Matching powers in a factorization for a three-term power-law potential in five dimensions

(a) A particle in five dimensions has H = −∇² + V with V = r²/4 − r/2 + 2/r (ħ²/2m = 1). E₀ is its lowest energy. Choose the factorization so as to cancel as much of V as possible. Does it give E₀ exactly?
(b) As in (a), with V = r²/4 − 2r + 8/r.
(c) As in (a), with V = r²/4 − 3r + 12/r.

Bounds are rounded outwards (lower ones down, upper ones up). Percentages come from the rounded numbers as printed.

(a) The ground state has no node, so work among radial states. Here ∇²ψ = ψ″ + 4ψ′/r, with weight r⁴.

For real W(r), integrating ‖ψ′ + Wψ‖² by parts gives H = A†A + U, with A = d/dr + W and U = V + div W − W², where div W = W′ + 4W/r (it is enough to treat ψ that vanish near r = 0). As A†A ≥ 0, E₀ ≥ inf U, and a number lies under U if the difference can be written with no negative term. Take W = ar + b, and cancel the coefficients in U of
  r²: 1/4 − a² = 0, take a = 1/2
  r: −2ab − 1/2 = −b − 1/2 = 0, so b = −1/2

With W = r/2 − 1/2,
  div W = 5/2 − 2/r and W² = r²/4 − r/2 + 1/4
  U = 9/4
is constant. A annihilates χ = exp(−∫W), and χ = e^(r/2 − r²/4) has finite energy. So E₀ = 9/4 exactly.

For comparison: the state ψ = e^(−a²r²/2) has ⟨rⁿ⁺²⟩/⟨rⁿ⟩ = (n + 5)/(2a²) and ⟨r⟩ = 8/(3√π·a), and kinetic energy 5a²/2. So ⟨H⟩ = 5a²/2 + 5/(8a²) − 4/(3√π·a) + 8a/(3√π), which has a minimum near a = 0.572, and a = 3/5 gives E₀ ≤ 9/10 + 125/72 − 20/(9√π) + 8/(5√π) < 2.2851. That is too high by 2.8% of the zero-point energy (1.25).

(b) Take W = ar + b, and cancel the coefficients in U of
  r²: 1/4 − a² = 0, take a = 1/2
  r: −2ab − 2 = −b − 2 = 0, so b = −2

With W = r/2 − 2,
  div W = 5/2 − 8/r and W² = r²/4 − 2r + 4
  U = −3/2
is constant. A annihilates χ = exp(−∫W), and χ = e^(2r − r²/4) has finite energy. So E₀ = −3/2 exactly.

For comparison: take ψ = φ = r¹² e^(−3r), so that ψ′/φ = 12/r − 3. Averaging over the normalized φ², ⟨rⁿ⁺¹⟩/⟨rⁿ⟩ = (n + 29)/6, so ⟨1/r²⟩ = 1/21, ⟨1/r⟩ = 3/14, ⟨r⟩ = 29/6 and ⟨r²⟩ = 145/6. Then
  kinetic = ⟨9 − 72/r + 144/r²⟩ = 9 − 108/7 + 48/7 = 3/7
  potential = ⟨r²/4 − 2r + 8/r⟩ = 145/24 − 29/3 + 12/7 = −107/56
and E₀ ≤ 3/7 − 107/56 = −83/56 < −1.48214. That is too high by 2.6% of the zero-point energy (0.675).

(c) Take W = ar + b, and cancel the coefficients in U of
  r²: 1/4 − a² = 0, take a = 1/2
  r: −2ab − 3 = −b − 3 = 0, so b = −3

With W = r/2 − 3,
  div W = 5/2 − 12/r and W² = r²/4 − 3r + 9
  U = −13/2
is constant. A annihilates χ = exp(−∫W), and χ = e^(3r − r²/4) has finite energy. So E₀ = −13/2 exactly.

For comparison: take ψ = φ = r²¹ e^(−7r/2), so that ψ′/φ = 21/r − 7/2. Averaging over the normalized φ², ⟨rⁿ⁺¹⟩/⟨rⁿ⟩ = (n + 47)/7, so ⟨1/r²⟩ = 49/2070, ⟨1/r⟩ = 7/46, ⟨r⟩ = 47/7 and ⟨r²⟩ = 2256/49. Then
  kinetic = ⟨49/4 − 147/r + 441/r²⟩ = 49/4 − 1029/46 + 2401/230 = 147/460
  potential = ⟨r²/4 − 3r + 12/r⟩ = 564/49 − 141/7 + 42/23 = −7671/1127
and E₀ ≤ 147/460 − 7671/1127 < −6.487. That is too high by 2.2% of the zero-point energy (0.592).